Two electrons on a sphere, between two solvable couplings

Two electrons on the surface of a sphere in ℝ³ have H = −½(∇₁² + ∇₂²) + V, with V = 15/r along the chord r, for unit radius. For a radius of 15 bohr the energy is E/225 hartree. E is the lowest level of symmetry ¹Fᵉ, whose states are functions of r times (ζ₁z₂ − ζ₂z₁)(ζ₁² − ζ₂²), with ζ = x + iy.

Bounds are rounded outwards (lower ones down, upper ones up), and λ's fraction of the way between the solvable couplings is rounded down. Relative errors come from the printed numbers.

Write the state as f(r) times the free state with orbital momenta 1 and 3. On f, H = 7 + K + V, and means ⟨…⟩ have the weight r⁵(4 − r²)² on [0, 2]. Here Krᵏ = ¼k(k + 10) rᵏ − k(k + 4) rᵏ⁻². With V = λ/r and ε = E − 7, f = Σcₖrᵏ needs k(k + 4)cₖ = λcₖ₋₁ + [¼(k − 2)(k + 8) − ε]cₖ₋₂, with c₀ = 1.

To end at degree 3 the series needs ε = 39/4, and then c₁ = (1/5)λ, c₂ = −13/16 + (1/60)λ², c₃ = −(59/560)λ + (1/1260)λ³ and c₄ = 195/2048 − (47/8960)λ² + (1/40320)λ⁴. The largest zero of c₄, λ² = 423/4 + √7344, λ ≈ 13.83644, gives the nodeless ground state f ≈ 1 + 2.767r + 2.378r² + 0.6446r³.

To end at degree 4 the series needs ε = 14, and then c₁ = (1/5)λ, c₂ = −7/6 + (1/60)λ², c₃ = −(41/252)λ + (1/1260)λ³, c₄ = 7/24 − (373/40320)λ² + (1/40320)λ⁴ and c₅ = (991/45360)λ − (509/1814400)λ³ + (1/1814400)λ⁵. The largest zero of c₅, λ² = 509/2 + √(100521/4), λ ≈ 20.32302, gives likewise f ≈ 1 + 4.065r + 5.717r² + 3.355r³ + 0.7017r⁴.

ε(λ) is concave, being a minimum of linear functions, and λ = 15 lies at least 0.17937 of the way from 13.83644 to 20.32302, so ε ≥ 39/4 + 0.17937 × 17/4 ≥ 10.512. The two exact states, used as trial states, give the tangents 39/4 + 1.16356 × 0.666115 ≤ 10.5251 and 14 − 5.32302 × 0.645562 ≤ 10.5637, whose slopes are their means of 1/r.

At λ = 15 itself, take ε = 10.46, the best from a scan, and stop at degree 4, working with exact coefficients and rounding only for display:
f ≈ 1 + 3r + 2.8783r² + 0.95452r³ + 0.046265r⁴
(K + V − 10.46)f ≈ 0.01627r³ + 0.1638r⁴.
Both are positive, so Barta gives ε ≥ 10.46.
With 10.73 and degree 3:
f ≈ 1 + 3r + 2.8558r² + 0.89988r³
(K + V − 10.73)f ≈ −0.009877r² − 0.8819r³.
Their signs differ everywhere, so the mean energy is lower and ε ≤ 10.73.

⟨Krᵏ⟩ = 0 and ⟨r⟩ = 320/231 give ⟨r²⟩ = 2, ⟨r³⟩ = 1280/429, ⟨r⁴⟩ = 32/7, ⟨r⁵⟩ = 1024/143, ⟨r⁶⟩ = 80/7, ⟨r⁷⟩ = 4096/221 and ⟨r⁸⟩ = 640/21. So Barta's unrounded f has ⟨f²⟩ ≈ 217.02, mean 10.46 + 0.06258084 and variance 0.0003195. The series ends at degree 4 with one change of sign at λ ≈ 9.797, where the second level is therefore at least 14, and it rises with λ, so Temple subtracts 0.0003195/(14 − 10.52258084).

Against the estimate ε ≈ 10.52253807 from 14 powers:
method | ε | relative error
chord | ≥ 10.512 | 0.10%
series of degree 4 | ≥ 10.46 | 0.59%
Temple | ≥ 10.522488 | 0.00048%
better tangent | ≤ 10.5251 | 0.024%
series of degree 3 | ≤ 10.73 | 2.0%
mean of Barta's f | ≤ 10.522581 | 0.00041%
Hence 17.522488 ≤ E ≤ 17.522581.